Energy bounds for the spin-1 Heisenberg chain with copper-mean bonds

An infinite chain has spins Sₙ of length 1 (ħ = 1). A bond of type A adds Sₙ·Sₙ₊₁ to H, and one of type B adds −0.5 Sₙ·Sₙ₊₁. The letters are those of the infinite word that A → ABB, B → A generates. Bound the ground-state energy per site, e.

Bounds are rounded outwards (lower ones down, upper ones up). Gaps come from the printed bounds.

The word begins ABBAAABBABBABBAAABBAAABB. The letter counts transform by [[1, 1], [2, 0]], with leading eigenvalue 2, so A and B have frequencies 1/2 and 1/2. Counting longer words in the substituted ones gives theirs likewise. Share each term equally among the windows of three spins that hold it. H is the sum of the windows' operators, so e is at least the mean of their lowest levels.

bonds | frequency | operator | lowest level
AA | 1/4 | 0.5 S₁·S₂ + 0.5 S₂·S₃ | −1.5
AB | 1/4 | 0.5 S₁·S₂ − 0.25 S₂·S₃ | −1.1147
BA | 1/4 | −0.25 S₁·S₂ + 0.5 S₂·S₃ | −1.1147
BB | 1/4 | −0.25 S₁·S₂ − 0.25 S₂·S₃ | −0.5

So e ≥ −1.0574.

On four spins equal shares give −1.0404. Shares may depend on the word, if they still add up along the chain. These optimized and rounded ones do better:

bonds | frequency | operator | lowest level
AAA | 1/8 | 0.3 S₁·S₂ + 0.4 S₂·S₃ + 0.3 S₃·S₄ | −1.5170
AAB | 1/8 | 0.3 S₁·S₂ + 0.7 S₂·S₃ − 0.5 S₃·S₄ | −1.9501
ABB | 1/4 | 0 | 0
BAA | 1/8 | −0.5 S₁·S₂ + 0.7 S₂·S₃ + 0.3 S₃·S₄ | −1.9501
BAB | 1/8 | −0.5 S₁·S₂ + S₂·S₃ − 0.5 S₃·S₄ | −√7 ≈ −2.6458
BBA | 1/4 | 0 | 0

So e ≥ −1.0079.

On five spins equal shares give −1.0243. These optimized and rounded ones do better:

bonds | frequency | operator | lowest level
AAAB | 1/8 | 0.25 S₁·S₂ + 0.5 S₂·S₃ + 0.75 S₃·S₄ − 0.5 S₄·S₅ | −2.6641
AABB | 1/8 | 0 | 0
ABBA | 1/4 | 0 | 0
BAAA | 1/8 | −0.5 S₁·S₂ + 0.75 S₂·S₃ + 0.5 S₃·S₄ + 0.25 S₄·S₅ | −2.6641
BABB | 1/8 | −0.25 S₁·S₂ + 0.5 S₂·S₃ − 0.25 S₃·S₄ | −√7/2 ≈ −1.3229
BBAA | 1/8 | 0 | 0
BBAB | 1/8 | −0.25 S₂·S₃ + 0.5 S₃·S₄ − 0.25 S₄·S₅ | −√7/2 ≈ −1.3229

So e ≥ −0.9968.

From above, cut the chain into blocks in symmetrized ground states, so that cut bonds average to zero. For example, open blocks have ground energies −2.000 for A, −0.500 for B, −4.646 for AAA, −3.414 for AAB, −2.712 for ABB and −2.646 for BAB. Optimized cuts give e ≤ −0.74999 for blocks of up to 2 spins, −0.885 for 4, −0.926 for 6, −0.939 for 8 and −0.947 for 10. With up to six, the main blocks are BAAAB (38% of the spins), AAA (25%) and ABBAB (19%). After 10 substitutions A and B become blocks of 1365 and 683 spins that tile the chain with the frequencies of A and B. On them, matrix-product states of bond dimension 16 have energies of at most −1338.04 and −669.04, so the mean energy over the mean length gives e ≤ −0.980.

In the optimized lower bounds below, each window may pass to the next any operator on their common spins, which can beat the shares printed above. A gap is the distance to −0.980, as a fraction of |e| ≈ 0.980.

spins | words | equal shares | gap | optimized | gap | time
3 | 4 | −1.0574 | 7.9% | −1.0574 | 7.9% | 0.2 s
4 | 6 | −1.0404 | 6.2% | −1.0074 | 2.8% | 0.5 s
5 | 7 | −1.0243 | 4.5% | −0.995 | 1.5% | 1 s
6 | 8 | −1.018 | 3.9% | −0.994 | 1.4% | 6 s

Hence −0.994 ≤ e ≤ −0.980. The lower bound comes from the optimized windows of six spins in this table, by a separate certificate that is not printed.